Positive operators on three qubits: is (A + B)² ≥ A²?

X, Y, Z are Pauli matrices, and a string is a product of them. Show that A and B are nonnegative, and decide whether (A + B)² ≥ A², as it would be for numbers.
  (a) A = 5 − 4Y₁Y₂ + X₂Z₃; B = 3 − 2X₂ − 2Y₁Y₂
  (b) A = 4 + 3Y₁Y₂ − 2X₂Z₃; B = 4 − 2X₂ + 3Y₁Y₂
  (c) A = 5 + 4Y₁Y₂ + X₂Z₃; B = 4 + 2X₂ − 3Y₁Y₂
  (d) A = 5 + Y₁Y₂ + 4X₂Z₃; B = 4 − 2X₂ + 3Y₁Y₂

Bounds are rounded outwards (lower ones down, upper ones up).

(a) A sum Σ aP of mutually anticommuting strings squares to Σ a², so it is at least −√(Σ a²). Splitting the terms into such groups,
  −4Y₁Y₂ + X₂Z₃ ≥ −√(16 + 1) = −√17
and A ≥ 5 − √17 ≥ 0.87. Likewise
  −2X₂ − 2Y₁Y₂ ≥ −√(4 + 4) = −2√2
and B ≥ 3 − 2√2 ≥ 0.17. If A and B commuted, that would settle it. But AB − BA = −16iY₁Z₂ − 4iY₁Z₂Z₃.

Anticommuting pairs drop out of the symmetric product: AB + BA = 46 − 44Y₁Y₂ − 4Z₃ + 6X₂Z₃ − 20X₂, and B² = 17 − 12X₂ − 12Y₁Y₂. The question is whether M = (A + B)² − A² = AB + BA + B² = 63 + 2H is nonnegative, where H = −28Y₁Y₂ − 2Z₃ + 3X₂Z₃ − 16X₂.

Take the state (unnormalized, with Z = 1 on ↑):
  6|↑↓↑⟩ + 7|↓↑↑⟩ + 3|↓↓↑⟩ on sites 1, 2 and 3, with ⟨X₂⟩ = ⟨X₂Z₃⟩ = 21/47, ⟨Z₃⟩ = 1, ⟨Y₁Y₂⟩ = 42/47
This gives ⟨H⟩ = −28·(42/47) − 2 + 3·(21/47) − 16·(21/47) = −1543/47 ≤ −32.8297. Then ⟨M⟩ = 63 + 2·(−1543/47) = −125/47 ≤ −2.6595, so the inequality is false. M's least eigenvalue (uncertified) is about −2.741.

(b) Grouping the terms,
  3Y₁Y₂ − 2X₂Z₃ ≥ −√(9 + 4) = −√13
and A ≥ 4 − √13 ≥ 0.39. Likewise
  −2X₂ + 3Y₁Y₂ ≥ −√(4 + 9) = −√13
and B ≥ 4 − √13 ≥ 0.39. But AB − BA = 12iY₁Z₂ − 12iY₁Z₂Z₃.

Now AB + BA = 50 + 48Y₁Y₂ + 8Z₃ − 16X₂Z₃ − 16X₂, and B² = 29 − 16X₂ + 24Y₁Y₂. The question is whether M = AB + BA + B² = 79 + 8H is nonnegative, where H = 9Y₁Y₂ + Z₃ − 2X₂Z₃ − 4X₂.

Take the state:
  4|↑↓↓⟩ − 4|↓↑↓⟩ − |↓↓↓⟩ on sites 1, 2 and 3, with ⟨X₂⟩ = 8/33, ⟨Z₃⟩ = −1, ⟨Y₁Y₂⟩ = −32/33, ⟨X₂Z₃⟩ = −8/33
This gives ⟨H⟩ = 9·(−32/33) − 1 − 2·(−8/33) − 4·(8/33) = −337/33 ≤ −10.2121. Then ⟨M⟩ = 79 + 8·(−337/33) = −89/33 ≤ −2.6969, so the inequality is false. M's least eigenvalue is about −2.756.

(c) Grouping the terms,
  4Y₁Y₂ + X₂Z₃ ≥ −√(16 + 1) = −√17
and A ≥ 5 − √17 ≥ 0.87. Likewise
  2X₂ − 3Y₁Y₂ ≥ −√(4 + 9) = −√13
and B ≥ 4 − √13 ≥ 0.39. But AB − BA = −16iY₁Z₂ − 6iY₁Z₂Z₃.

Now AB + BA = 16 + 2Y₁Y₂ + 4Z₃ + 8X₂Z₃ + 20X₂, and B² = 29 + 16X₂ − 24Y₁Y₂. The question is whether M = AB + BA + B² = 45 + 2H is nonnegative, where H = −11Y₁Y₂ + 2Z₃ + 4X₂Z₃ + 18X₂.

Take the state:
  3|↑↓↑⟩ + 7|↓↑↑⟩ − 6|↓↓↑⟩ on sites 1, 2 and 3, with ⟨X₂⟩ = ⟨X₂Z₃⟩ = −42/47, ⟨Z₃⟩ = 1, ⟨Y₁Y₂⟩ = 21/47
This gives ⟨H⟩ = −11·(21/47) + 2 + 4·(−42/47) + 18·(−42/47) = −1061/47 ≤ −22.5744. Then ⟨M⟩ = 45 + 2·(−1061/47) = −7/47 ≤ −0.1489, so the inequality is false. M's least eigenvalue is about −0.193.

(d) Grouping the terms,
  Y₁Y₂ + 4X₂Z₃ ≥ −√(1 + 16) = −√17
and A ≥ 5 − √17 ≥ 0.87. Likewise
  −2X₂ + 3Y₁Y₂ ≥ −√(4 + 9) = −√13
and B ≥ 4 − √13 ≥ 0.39. But AB − BA = 4iY₁Z₂ + 24iY₁Z₂Z₃.

Now AB + BA = 46 + 38Y₁Y₂ − 16Z₃ + 32X₂Z₃ − 20X₂, and B² = 29 − 16X₂ + 24Y₁Y₂. The question is whether M = AB + BA + B² = 75 + 2H is nonnegative, where H = 31Y₁Y₂ − 8Z₃ + 16X₂Z₃ − 18X₂.

Take the state:
  |↑↑↑⟩ + |↓↓↑⟩ on sites 1, 2 and 3, with ⟨X₂⟩ = ⟨X₂Z₃⟩ = 0, ⟨Z₃⟩ = 1, ⟨Y₁Y₂⟩ = −1
This gives ⟨H⟩ = 31·(−1) − 8 = −39. Then ⟨M⟩ = 75 + 2·(−39) = −3, so the inequality is false. M's least eigenvalue is about −3.129.